Weighted clusters for the spin-1/2 ring-exchange model on a partly bond-decorated triakis triangular lattice, J = (1, 0.8), K = 0.2

Spins 1/2 sit on the infinite triakis triangular lattice with an extra site on each bond of one kind. Its 2D cell has six sites (A, B1, B2, C1 to C3), and C1(0,1) is C1 shifted by (0,1) cells. Each cell's twelve bonds form two symmetry classes:
class 1, J₁ = 1: A–C1, A–C1(0,1), A–C2, A–C2(−1,1), A–C3, A–C3(−1,0) (making a connected net)
class 2, J₂ = 0.8: A–B1, A–B1(−1,0), A–B1(0,−1), A–B2, A–B2(1,0), A–B2(0,1) (original bonds, making a connected net)
H = Σ J Sᵢ·Sⱼ + K Σ R counts each bond once, with K = 0.2 and ħ = 1. Each cell has a term R on the rings A–B1(0,−1)–A(1,−1)–C2, A–B1–A(0,1)–C1(0,1), A–B1–A(1,0)–C3, A–B2(0,1)–A(0,1)–C1(0,1), A–B2(1,0)–A(1,−1)–C2 and A–B2(1,0)–A(1,0)–C3. It is the cyclic permutation of the four spins plus its inverse. Bound the ground-state energy per site, e.

Bounds are rounded outwards (lower ones down, upper ones up), and a tiny safety margin can shift even round values. Unless stated otherwise, gaps and percentages come from the printed numbers.

Let c₁, c₂ be the means of ⟨S·S⟩ over each class and r that of ⟨R⟩ over the rings. Then e = c₁ + 0.8 c₂ + 0.2 r. One bond has S·S = −3/4, 1/4 at total spin 0, 1, with levels −0.75, 0.25 in class 1; −0.6, 0.2 in class 2. R lies between −2 and 2. Term by term, e ≥ −0.75 − 0.6 − 0.4 = −1.7500.

Any state bounds e from above. These repeat a unit along the given cell vectors, perhaps with commuting or disjoint gates on top, so that interval arithmetic can evaluate them on the infinite lattice.
optimized unit | repeated by | e ≤
six unentangled spins | (1,0) (0,1) | −0.45 + 10⁻⁶
one 16-site and two 1-site clusters | (1,1) (1,−2) | −0.4933
one 16-site and two 1-site clusters joined by three 4-site gates | (1,1) (1,−2) | −0.5114

For Anderson's cluster bound, spread one cell's total couplings, 6 for c₁, 4.8 for c₂ and 1.2 for r, over the matching terms in a cluster, to make an operator W. Averaged over its symmetry copies, ⟨W⟩ = 6e in the ground state, so e ≥ λ/6 for its lowest eigenvalue λ. The weights can be tuned, and other terms added with weights that cancel over equivalent places, since neither changes that average. These are six of 48 clusters tried with tuned weights, each the best trade-off of bound and simplicity in its size range, except V, picked as a weaker contrast:
I, C1 with its two neighbours and three further sites: C1, A(0,−1), A, C1(0,−1), B2, B1(0,−1)
II, B1 with its three neighbours and four further sites: B1, A, A(1,0), A(0,1), C3, C1(0,1), B2(1,0), B2(0,1)
III, a class-1 bond with seven of its twelve neighbours and two further sites: A, C1, A(0,−1), B2, B1(0,−1), C2, C3(−1,0), B1(−1,0), B2(1,0), A(−1,0), A(1,−1)
IV, a class-1 bond with nine of its twelve neighbours and two further sites: A, C1, A(0,−1), B2, B1(0,−1), C2, C3(−1,0), B1(−1,0), B2(1,0), C3, C2(−1,1), A(−1,0), A(1,−1)
V, B1 with its three neighbours and nine further sites: B1, A, A(1,0), A(0,1), C3, C1(0,1), C2(0,1), B2(1,0), B2(0,1), B2(1,1), B2, B2(2,0), B2(0,2)
VI, a class-1 bond with ten of its twelve neighbours and two further sites: A, C1, A(0,−1), C1(0,1), B2, B1(0,−1), C2, C3(−1,0), B1(−1,0), B2(1,0), C3, C2(−1,1), A(−1,0), A(1,−1)

The table has certified lower bounds on e, with the number of free weights in brackets. The gap is from a row's best bound to the best trial state's energy, relative to 0.5614, that state's depth below the infinite-temperature energy 0.05.
cluster | sites | bonds by class | equal weights | tuned weights | added pair terms | added four-site terms | gap | seconds
I | 6 | 3+4 | −0.7526 | −0.7163 (3) | none free | −0.7163 (6) | 36% | 0.1
II | 8 | 4+7 | −0.6871 | −0.6509 (5) | −0.6431 (7) | −0.6279 (28) | 21% | 0.4
III | 11 | 6+10 | −0.6681 | −0.6006 (9) | −0.5987 (17) | −0.5883 (136) | 14% | 21
IV | 13 | 8+10 | −0.6446 | −0.5714 (10) | −0.5686 (27) | not run | 10% | 5
V | 13 | 6+12 | −0.6414 | −0.6312 (3) | −0.6228 (5) | −0.6182 (9) | 19% | 3
VI | 14 | 9+10 | −0.6275 | −0.5631 (11) | −0.5599 (35) | not run | 8.6% | 6
On VI, tuned weights close 55% of the gap from −0.6275 and added pair terms 2.8%. The 11 sites of III beat the 13 of V by 0.0299.

Number the sites of VI from 1 to 14. Each row's terms share its weight evenly.
for | terms | equal weight | mean in a ground state of that W | tuned weight
c₁ | 1–2 | 2/3 | −0.086 | 1
c₁ | 1–4 | 2/3 | −0.338 | 0.8
c₁ | 1–7, 1–8 | 4/3 | −0.098 | 2
c₁ | 1–11, 1–12 | 4/3 | −0.338 | 1.7
c₁ | 2–3 | 2/3 | −0.605 | 0.2
c₁ | 7–14, 8–13 | 4/3 | −0.569 | 0.3
c₂ | 1–5, 1–6 | 0.96 | 0.006 | 2.2
c₂ | 1–9, 1–10 | 0.96 | −0.049 | 2
c₂ | 3–5, 3–6 | 0.96 | −0.203 | 0.2
c₂ | 5–13, 6–14 | 0.96 | −0.209 | 0.2
c₂ | 9–13, 10–14 | 0.96 | −0.248 | 0.2
r | 3–5–1–2, 3–6–1–2 | 0.4 | −0.908 | 0.4
r | 1–6–14–7, 13–5–1–8 | 0.4 | −0.900 | 0.4
r | 1–10–14–7, 13–9–1–8 | 0.4 | −0.855 | 0.4
Equal weights let c₁ be −0.605 on 2–3 but −0.086 on the equivalent 1–2. Tuning gives these two terms the weights 0.20 and 1.0, and both means become −0.279 in a mixture of the tuned W's lowest states. For total Sᶻ = 1, 2, 3, 4, 5, W's lowest levels are −3.3793, −3.3793, −3.3793, −3.3178, −3.1800, and no other sector goes below the least of them. With these rounded weights, interval Cholesky factorization proves W ≥ −3.3793, so e ≥ −0.5633. The table's −0.5631 comes from a separate certificate, with the weights tuned to seven decimals.

That optimum still tells apart operators that the lattice makes equivalent. Added terms equalize the sets (a) and (b) in turn, each the best of up to four tried, using five of the 24 further free weights.
set | added terms | mean just before its turn | weight
(a) | S·S on 2–7, 2–8 | 0.231 | −0.588
(a) | S·S on 4–11, 4–12 | 0.250 | 0.532
(a) | S·S on 7–11, 8–12 | 0.239 | 0.056
(b) | S·S on 2–11, 2–12 | 0.237 | −0.003
(b) | S·S on 4–7, 4–8 | 0.238 | 0.009
(b) | S·S on 7–8 | 0.235 | −0.264
(b) | S·S on 11–12 | 0.250 | 0.258
The 14 earlier weights are now 0.972, 0.873, 1.962, 1.733, 0.153, 0.307, 2.19, 1.974, 0.213, 0.206, 0.217, 0.4, 0.396, 0.404. With this rounding, W ≥ −3.3654, so e ≥ −0.5609, a gain of 0.0024. With unrounded weights, the two steps bring 74% and 26% of the gain. The table's −0.5599 comes from a separate certificate, with all 35 free weights tuned to seven decimals.

The best lower bound is the table's entry for VI with added pair terms, whose certificate isn't printed. So −0.5599 ≤ e ≤ −0.5114, which is 0.0614 to 0.1099 below the unentangled state's −0.45. Diagonalizing 18 sites with periods (1,1) (1,−2) gives an uncertified −0.5304.
uncertified mean | optimum of cluster VI | best trial state | difference × coefficient in e
c₁ | −0.2799 | −0.2995 | −0.0196
c₂ | −0.2835 | −0.2585 | 0.0200
r | −0.2655 | −0.0258 | 0.0479
The last column adds up to 0.0483, which differs from cluster VI's gap of 0.0485 owing to rounding.

Retuning cluster IV, without added terms, at other values of K gives these bounds, beside its uncertified means:
K | e ≥ | c₁ | c₂ | r
−0.4 | −0.6720 | −0.25 | −0.22 | 0.63
−0.2 | −0.5872 | −0.30 | −0.29 | 0.30
0 | −0.5501 | −0.31 | −0.31 | 0.06
0.4 | −0.6788 | −0.22 | −0.14 | −0.87
0.6 | −0.8909 | −0.19 | −0.03 | −1.12
1 | −1.3476 | −0.18 | −0.02 | −1.15
Used as a trial state at another K, the original ground state has energy e + (r)(K − 0.2), which can't be below that row's bound. Since e ≤ −0.5114, K = 0.4 gives r ≥ (−0.6788 + 0.5114)/0.2 ≥ −0.837 and K = −0.2 gives r ≤ (−0.5872 + 0.5114)/(−0.4) ≤ 0.190.